Stark shift of 3-chlorothiophene at 8 kV/cm

Treat 3-chlorothiophene (SMILES Clc1ccsc1) as a rigid rotor with principal axes a, b and c, ignoring nuclear spin. Its calculated dipole (B3LYP/def2-SVPD) is 1.28 D along the a axis and 0.44 D along the b axis. With no angular momentum about the field, a state is a function of the field's direction n = (x, y, z) in the frame (a, b, c). In GHz, with its rounded rotational constants, a coupling of 0.5034 per D·kV/cm and L = −i n×∇ on the unit sphere,

H = 7.08 L_x² + 1.48 L_y² + 1.23 L_z² − 5.15x − 1.77y.

Bound its lowest eigenvalue E, and how well 8 kV/cm orients the dipole. All claims are about this model, not about experiment.

Bounds, including derived ones and any figure marked "at least", are rounded outwards (lower ones down, upper ones up), and the field term's minimum is rounded down. Gaps and percentages come from the printed bounds.

The field term alone gives E ≥ −5.44568. To use the kinetic energy, take Barta's bound E ≥ min Hψ/ψ with ψ = exp(k·n). The linear part of this local energy is (2.71k_x − 5.15)x + (8.31k_y − 1.77)y, when k_z = 0, and the rest is −7.08(n×k)_x² − 1.48(n×k)_y² − 1.23(n×k)_z². Cancelling the linear part, with k ≈ (1.9, 0.213, 0), proves E ≥ −5.67, worse than before. The better choice k = (1.04, 0.16, 0) has

Hψ/ψ ≈ −2.3316x − 0.4404y − 0.0315x² + 0.4093xy − 1.3304y² − 1.782z².

Add 1.783(x² + y² + z² − 1), which is zero, and complete the squares:

1.752(x + 0.1169y − 0.6656)² + 0.4287(y − 0.1959)² + 0.000984z² − 2.5754.

Done in exact fractions, this gives E ≥ −2.576.

From above, k = (1.3, 0.18, 0) has |⟨n⟩| = coth 2|k| − 1/(2|k|) = 0.629574, with |k| = 1.31240, and energy (0.629574/1.31240)(1.355·1.3² + 4.155·0.18² − 5.15·1.3 − 1.77·0.18). Hence E ≤ −2.201.

For a convergent ladder, keep the spherical harmonics up to J, and within the rest replace the field term by its minimum, about −5.44568. That lowers H and leaves only shell J + 1 coupled; higher shells lie above 1.23(J + 2)(J + 3) − 5.44568. At J = 0 the coupled levels solve E = −5.15²/[3(−2.736 − E)] − 1.77²/[3(2.864 − E)], the rest of shell 1 lies at 3.114, and the bound is the least of all these.

J | lower | Ritz (upper) | gap/|E| | time
0 | −4.7 | 0 | 212% | 5 ms
1 | −2.46 | −1.98 | 22% | 4 ms
2 | −2.223 | −2.209 | 0.63% | 4 ms
3 | −2.21868 | −2.21853 | 0.0068% | 5 ms
4 | −2.2186500 | −2.2186492 | 3.6×10⁻⁵% | 6 ms
5 | −2.2186500 | −2.2186499 | 4.5×10⁻⁶% | 7 ms

So the exponentials miss E by 16% from below and 0.80% from above, and the ladder passes them at J = 1 and J = 2. Second-order perturbation theory, −(5.15²/2.71 + 1.77²/8.31)/3 = −3.39, is too low by at least 1.1. Harmonic libration about the field, with quanta 3.660 and 4.750, gives half their sum less 5.44568, or −1.241, too high by at least 0.97. Taken alone, the dipole along a gives [−2.1389, −2.1388] and the dipole along b gives [−0.12451, −0.12450]; their sum is too low by at least 0.044.

E is concave in the field, and its slope against the relative field is −√(5.15² + 1.77²)⟨cos⟩, for the angle between dipole and field. At 7.92 and 8.08 kV/cm it is at least −2.18504 and −2.25238, against at most −2.21864 midway. So (−2.18504 + 2.21864)/0.01 ≤ √(5.15² + 1.77²)⟨cos⟩ ≤ (−2.21864 + 2.25238)/0.01, and for 3-chlorothiophene ⟨cos⟩ lies in [0.6170, 0.6196]. The last Ritz state has ⟨n⟩ = (0.623, 0.09, 0), uncertified, for a dipole along (0.946, 0.325, 0). The next eigenvalue of this H, 2.71 above E without a field, lies in [3.363123, 3.363124] by the last row's matrices, which is 5.58177 to 5.58178 above it.

Gaps and ratios use the printed bounds unless stated. Intermediate decimals and uncertified values are each rounded from full precision. The comparisons with E use the table's best bounds, which are tighter than the worked exponentials'.